XY network of six spins with a mode that stretches one bond and shortens another

With Pauli matrices X, Y, Z, and no cut-off on the quanta, whose energy is the unit,
H = h + a†a + gV(a + a†), g = 0.5,
h = 0.25(Z₁ + Z₂ + Z₃ + Z₄ + Z₅ + Z₆) + X₁X₂ + Y₁Y₂ + X₁X₆ + Y₁Y₆ + X₂X₃ + Y₂Y₃ + X₂X₆ + Y₂Y₆ + X₃X₄ + Y₃Y₄ + X₃X₅ + Y₃Y₅ + X₄X₅ + Y₄Y₅ + X₅X₆ + Y₅Y₆,
V = X₁X₆ + Y₁Y₆ − X₅X₆ − Y₅Y₆.
Enclose the lowest energy E.

Bounds, which may include a small safety margin, are rounded outwards (lower ones down, upper ones up). Gaps come from the printed numbers.

h has the lowest level −6.928. With |A|² = A†A, dropping |a + gV|² leaves h − 0.25V² ≥ −8.310, where
V² = 4 − 2(X₁X₅ + Y₁Y₅ + Z₁Z₆ + Z₅Z₆).
The bound ignores the commutators
C = [h, V] = −2i(X₁Y₂Z₆ − Y₁X₂Z₆ − Z₁X₂Y₆ + Z₁Y₂X₆ + X₂Y₅Z₆ − Y₂X₅Z₆ + X₃Z₅Y₆ − Y₃Z₅X₆ + X₄Z₅Y₆ − Y₄Z₅X₆) − 4i(X₁Y₅Z₆ − Y₁X₅Z₆),
D = [V, C] = −4(X₁X₂ + Y₁Y₂ + X₃X₅ + Y₃Y₅ + X₄X₅ + Y₄Y₅) − 8(X₁X₆ + Y₁Y₆ + X₂X₆ + Y₂Y₆ + X₅X₆ + Y₅Y₆) − 4(X₁X₂Y₅Y₆ + X₁Y₂Y₅X₆ + Y₁X₂X₅Y₆ + Y₁Y₂X₅X₆ − Z₁X₂X₅Z₆ − Z₁Y₂Y₅Z₆ − X₁X₃Z₅Z₆ − Y₁Y₃Z₅Z₆ − X₁X₄Z₅Z₆ − Y₁Y₄Z₅Z₆) + 8(X₁Y₂X₅Y₆ + Y₁X₂Y₅X₆),
C†C = 72 + 16(X₁X₂ + Y₁Y₂ + X₂X₅ + Y₂Y₅) − 8(Z₁Z₂ + X₁X₅ + Y₁Y₅ − X₁X₆ − Y₁Y₆ + Z₂Z₅ + Z₂Z₆ − X₃X₄ − Y₃Y₄ + Z₃Z₆ + Z₄Z₆) − 32Z₁Z₅ − 8(Z₁X₂X₃Z₅ + Z₁Y₂Y₃Z₅ + Z₁X₂X₄Z₅ + Z₁Y₂Y₄Z₅ + Z₁Z₂X₅X₆ + Z₁Z₂Y₅Y₆ − X₂X₃X₅X₆ − X₂Y₃X₅Y₆ − Y₂X₃Y₅X₆ − Y₂Y₃Y₅Y₆ − X₂X₄X₅X₆ − X₂Y₄X₅Y₆ − Y₂X₄Y₅X₆ − Y₂Y₄Y₅Y₆) + 16(X₁X₂X₅X₆ + X₁Y₂X₅Y₆ + Y₁X₂Y₅X₆ + Y₁Y₂Y₅Y₆ + X₁X₃X₅X₆ + X₁Y₃X₅Y₆ + Y₁X₃Y₅X₆ + Y₁Y₃Y₅Y₆ + X₁X₄X₅X₆ + X₁Y₄X₅Y₆ + Y₁X₄Y₅X₆ + Y₁Y₄Y₅Y₆).

Eigenstates have ⟨[H, Va]⟩ = ⟨(C − V)a − gV²⟩ = 0. Adding cg times this and its adjoint turns the square into |a + g(1 − c)V − gcC|², and leaves h − g²[(1 + c²)V² − c(1 − c)D + c²C†C]. Its lowest level, a lower bound on E for any c, is at least −8.191 at c = 0.03, −8.139 at 0.05, −8.096 at 0.1, −8.179 at 0.15 and −8.428 at 0.2 (near the best of eleven values tried, 30 ms in all). For c = 0.1 the operator is
h − 0.2525V² + 0.0225D − 0.0025C†C.

The adiabatic bound works with the coordinate q = (a + a†)/2 instead. The zero-point energy of an oscillator of frequency κ gives a†a ≥ (1 − κ²)q² − (1 − κ)/2, and what is left can be minimized at each q. The lowest level of h + qV is concave in q, so it lies above its chords, and its slope is at most 2.9 in size. At q = −1.75, −1.5, …, 1.75 it is at least −10.719, −10.082, −9.456, −8.847, −8.262, −7.715, −7.242, −6.929, −6.9, −7.139, −7.529, −8.001, −8.522, −9.078, −9.66. With κ = 0.15 the worst piece is −6.326 + 2.504q + 0.9775q² − 0.425, at q ≈ −1.281, so E ≥ −8.355. A finer and wider grid gives −8.354 at κ = 0.15, and a coherent state at q = −1.25 gives E ≤ −7.893.

Ritz gives −7.392 with 1 quantum, −7.656 with 2, −7.880 with 4 and −7.93004 with 8. From below, E ≥ x if every 64×64 pivot Fₙ = h + n − x − (n + 1)g²VFₙ₊₁⁻¹V is positive, where a completed square shows Fₙ ≥ n/2 for large n. With that and Ritz at 23 quanta, E is in [−7.9303522, −7.9303521] (0.1 s). Relative to the shift from h's level (≈ 1.00) the gaps are 38% (square), 17% (commutator) and 42% (adiabatic).

uncertified means | h | V² | D | C†C
lowest level at c = 0 | −6.80 | 6.06 | 19.28 | 62.13
at c = 0.1 | −6.62 | 6.55 | 14.32 | 57.78
Ritz state, with ⟨a†a⟩ ≈ 1.4 | −6.41 | 6.88 | 16.30 | 80.48

As g varies, with the lower bounds on the left:
g | square | commutator (c) | adiabatic (κ) | E | coherent state
0.125 | −7.007 | −6.984 (0.1) | −7.065 (0.82) | [−6.962, −6.961] | −6.938
0.25 | −7.248 | −7.164 (0.1) | −7.303 (0.55) | [−7.080, −7.079] | −7.002
0.375 | −7.672 | −7.509 (0.1) | −7.706 (0.3) | [−7.359, −7.358] | −7.287
0.5 | −8.310 | −8.096 (0.1) | −8.354 (0.15) | [−7.931, −7.930] | −7.893
0.75 | −10.366 | −10.159 (0.05) | −10.502 (0.05) | [−10.033, −10.032] | −10.015
1 | −13.582 | −13.393 (0.03) | −13.783 (0.05) | [−13.298, −13.297] | −13.288